A moment hierarchy for spins 3/2 on a polyhedron of 16 triangles, 4 quadrilaterals and 4 pentagons

All 20 sites have spin s = 3/2. H = Σ J Sᵢ·Sⱼ over 42 bonds:
J = 1 on the path 1–2–…–20, 1–5, 1–6, 2–6, 2–7, 2–9, 3–20, 4–17, 5–13, 5–15, 6–13, 7–9, 7–12, 8–10, 9–20, 10–19, 10–20, 11–16, 13–15, 14–16, 15–17, 16–19, 17–19, 18–20
It has 1.1×10¹² states and 8 site symmetries. Enclose its ground-state energy E₀.

Bounds are rounded outwards (lower ones down, upper ones up). Gaps and percentages come from the printed bounds.

Luttinger–Tisza. As a matrix, J + diag(μ) ⪰ 0 for μ = 1.92 on {1,8,14,18}, 2.98 on {2,5,7,10,13,16,17,20}, 2.13 on {3,4,11,12} and 2.44 on {6,9,15,19}. Then H + ½Σ μSᵢ² is a sum of squares, and E₀ ≥ −½Σ μ s(s+1) = −½(4×1.92×3.75 + 8×2.98×3.75 + 4×2.13×3.75 + 4×2.44×3.75) ≥ −93.375. With s² instead, unentangled states have ⟨H⟩ ≥ −56.025.

Or split H into solvable pieces and their symmetry images, and add up the minima. S(A) sums the spins on the sites A:
  0.5 S₂·S(1,3,9) ≥ −0.5×(3/2)×(9/2 + 1) = −4.125 [8 images]
  0.5 S₃·S(2,4,20) ≥ −0.5×(3/2)×(9/2 + 1) = −4.125; likewise S₄·S(3,5,17), S₁₁·S(10,12,16) and S₁₂·S(7,11,13)
  0.25 S(1,2,6)² ≥ 0.25×(1/2)×(3/2) = 0.1875 [8 images]
  0.25 S(2,6,7)² ≥ 0.25×(1/2)×(3/2) = 0.1875 [8 images]
Pairs in several pieces get their full J: 2×0.5 = 1 on 1–2, 1–6, 2–3, 2–6, 2–7, 2–9, 3–4 (and pairs equivalent by symmetry). Subtract the squares' s(s+1) terms, 12×3.75 = 45. So E₀ ≥ −8×4.125 − 4×4.125 + 8×0.1875 + 8×0.1875 − 45 = −91.5. Luttinger–Tisza's optimum would make 0.5 S₂·S(1,3,9) ≈ −4.74, below its minimum.

Matrix-product states of spin 0 keeping 10, 30, 100 and 300 multiplets (68 s) certify E₀ ≤ −63.624, −66.351, −67.777 and −68.160. From below, minimize ⟨H⟩ over moments that obey ⟨O†O⟩ ≥ 0 for O in a growing span of operators, and two commutator conditions that any ground state meets. Quadratics are Sᵢ·Sⱼ, Sᵢ×Sⱼ and the symmetric traceless tensors SᵢᵃSⱼᵇ (also with i = j). Gaps are relative to the best trial energy, −68.160:
  the identity and the 20 spins, which is Luttinger–Tisza with the best μ (33 moments, <0.1 s): E₀ ≥ −93.106, gap 37%
  + quadratics on the 42 bonds (475 moments, 0.3 s): E₀ ≥ −71.858, gap 5.4%
  + quadratics on 114 pairs within distance 2 (1908 moments, 5 s): E₀ ≥ −70.965, gap 4.1%
  + quadratics on all 190 pairs (2441 moments, 15 s): E₀ ≥ −70.363, gap 3.2%
  + ⟨[H, Sᵢ·Sⱼ×Sₖ]⟩ = 0 (2441 moments, 12 s): E₀ ≥ −70.303, gap 3.1%
  + ⟨[O†, [H, O]]⟩ ≥ 0 (2441 moments, 41 s): E₀ ≥ −70.015, gap 2.7%
So −3.5008 ≤ E₀/20 ≤ −3.4080. Entanglement gains at least −56.025 + 68.16 = 12.135, and the enclosure's width, 1.855, is 15% of that.

The quadratics gain 22.743 in reaching −70.363. That bound falls to −73.028 (12% of the gain lost) without Sᵢ·Sⱼ, falls to −85.524 (67% of the gain lost) without Sᵢ×Sⱼ and falls to −70.402 (under 1% of the gain lost) without the tensors.

Uncertified mean ⟨Sᵢ·Sⱼ⟩ in the last relaxation (trial state in brackets), for 58 of the 190 pairs:
  distance 1: −1.97 (−1.86) on 8 pairs like 1–2, −1.64 (−2.03) on 4 pairs like 1–6, −2.41 (−2.41) on 8 pairs like 2–3, −0.14 (0.36) on 8 pairs like 2–6, −0.90 (−1.14) on 4 pairs like 2–7, −2.53 (−2.61) on 8 pairs like 2–9, −1.74 (−1.68) on 2 pairs like 3–4
  distance 2: 0.80 (0.81) on 8 pairs like 1–3
  distance 3: −1.79 (−1.85) on 4 pairs like 1–8
  distance 4: 0.14 (−0.17) on 4 pairs like 1–11
The pieces' gap of 34% arises as the trial state's unrounded correlations give 0.5 S₂·S(1,3,9) ≈ −3.44 against −4.125, 0.5 S₃·S(2,4,20) ≈ −3.25 against −4.125, 0.25 S(1,2,6)² ≈ 1.05 against 0.1875 and 0.25 S(2,6,7)² ≈ 1.12 against 0.1875.

With ⟨H⟩ at most the trial energy, quadratics and commutators certify that in any ground state ⟨Sᵢ·Sⱼ⟩, averaged over the 8 pairs like 2–6, is in [−1.48, 1.28], which leaves its sign open. Likewise S(S+1) ≤ 22.2, so the total spin is at most 4.